60 particles with the screened vortex repulsion K₀(2r) in a periodic 2D cell

60 identical classical particles lie in a periodic cell of area 60, which is a square. They and their images interact by v(r) = K₀(2r). Enclose e₀, the least value of the energy per particle e.

Bounds, including those on the frustration, are rounded outwards (lower ones down, upper ones up). Gaps come from the printed bounds.

The edges are 7.746, 7.746, and the wave exp(2πik·x) with indices (n₁ n₂) has k² = q/60, where q = n₁² + n₂². Take Ewald's split v = s + w with s = ∫ exp(−τr²) exp(−1/τ) dτ/(2τ) over τ > π, and let a hat denote the Fourier transform. Then e = b + ½ Σ s(r) + ½ Σ m ŵ(k). The first sum is over a particle's partners and images, averaged over particles, and the second over k ≠ 0, with m = |Σ exp(2πik·x)|²/3600. The constant is b = [ŵ(0) − w(0)]/2 = 0.35573487. Both sums are nonnegative, so e₀ ≥ 0.3557.

A Bravais lattice fits if its reciprocal basis has integer indices with determinant ±60. The best found are:
basis | q | first three r (partners) | ½ Σ s | ½ Σ m ŵ | e, at most
(2 8) (8 2) | 68, 68 | 1.065 (4), 1.095 (2), 1.826 (2) | 0.0068810 | 0.0073834 | 0.3699993
(1 8) (7 −4) | 65, 65 | 1.041 (4), 1.155 (2), 1.732 (2) | 0.007192 | 0.007728 | 0.370655
(7 3) (6 −6) | 58, 72 | 0.983 (2), 1.095 (2), 1.169 (2) | 0.00774 | 0.00833 | 0.37181
(5 6) (5 −6) | 61, 61 | 1.008 (4), 1.291 (2), 1.549 (2) | 0.00822 | 0.00887 | 0.37283
None of 304 numerical descents beats the first.

Following Delsarte and Yudin, move a function g(x) = Σ g_k cos(2πk·x)/60 from the first sum to the second. Both stay nonnegative if g lies below s summed over images and g_k ≥ −ŵ(k), and the bound rises by [g₀ − g(0)]/2. Linear programs find g, and Taylor bounds on boxes prove the inequality. Gaps are relative to the 0.0143 between b and the upper bound. Unused waves have g_k = 0, so their ½ Σ m ŵ is dropped, which is listed for the best trial on the same scale. The relaxed (dual) optimum can give an unused wave an impossible m ≤ −0.002, and the first with k² < 5.5 is named.
q up to | waves | lower bound | gap | dropped | violated | seconds
20 | 68 | 0.3573 | 89% | 52% | m(4 3) = −0.35 | 0.2
40 | 128 | 0.36103 | 63% | 52% | m(5 4) = −0.31 | 0.2
65 | 212 | 0.36241 | 53% | 52% | m(9 1) = −0.042 | 0.2
130 | 420 | 0.369881 | 0.83% | under 0.1% | m(10 6) = −0.15 | 1.0 (second of two passes)
200 | 632 | 0.3699912 | 0.057% | under 0.1% | m(11 9) = −0.026 | 2.1
298 | 948 | 0.3699942 | 0.036% | under 0.1% | m(15 9) = −0.015 | 4.9
So 0.3699942 ≤ e₀ ≤ 0.3699993.

Some waves of the best certificate, with m averaged over those related by symmetry (uncertified; 0 means zero within the solvers' tolerance):
indices | number | q | k | ŵ | ŵ + g_k | m, relaxed | m, trial
(1 0) | 4 | 1 | 0.129 | 0.931 | 0.939 | 0 | 0
(1 1) | 4 | 2 | 0.183 | 0.774 | 0.781 | 0 | 0
(2 0) | 4 | 4 | 0.258 | 0.559 | 0.563 | 0 | 0
(7 0) | 4 | 49 | 0.904 | 0.00969 | 0.00298 | 0 | 0
(5 5) | 4 | 50 | 0.913 | 0.00904 | 0.00261 | 0 | 0
(7 1) | 8 | 50 | 0.913 | 0.00904 | 0.00255 | 0 | 0
(6 4) | 8 | 52 | 0.931 | 0.00786 | 0.00186 | 0 | 0
(7 2) | 8 | 53 | 0.940 | 0.00733 | 0.00158 | 0 | 0
(7 3) | 8 | 58 | 0.983 | 0.00520 | 0.00056 | 0 | 0
(6 5) | 8 | 61 | 1.008 | 0.00425 | 0.00014 | 0 | 0
(8 0) | 4 | 64 | 1.033 | 0.00347 | 0 | 0.0048 | 0
(7 4) | 8 | 65 | 1.041 | 0.00325 | 0 | 0.0083 | 0
(8 1) | 8 | 65 | 1.041 | 0.00325 | 0 | 0.0054 | 0
(8 2) | 8 | 68 | 1.065 | 0.00267 | 0 | 0.47 | 0.50
(6 6) | 4 | 72 | 1.095 | 0.00205 | 0 | 0.48 | 0.50
(8 3) | 8 | 73 | 1.103 | 0.00192 | 0 | 0.010 | 0
(7 5) | 8 | 74 | 1.111 | 0.00180 | 0 | 0.0094 | 0
(8 4) | 8 | 80 | 1.155 | 0.00122 | 0.00016 | 0 | 0
(9 0) | 4 | 81 | 1.162 | 0.00115 | 8.1×10⁻⁵ | 0 | 0
(9 1) | 8 | 82 | 1.169 | 0.00108 | 0.00013 | 0 | 0

The infinite triangular crystal has e = 0.36993833. This cell provably frustrates it, by between 5.58×10⁻⁵ and 6.10×10⁻⁵ per particle.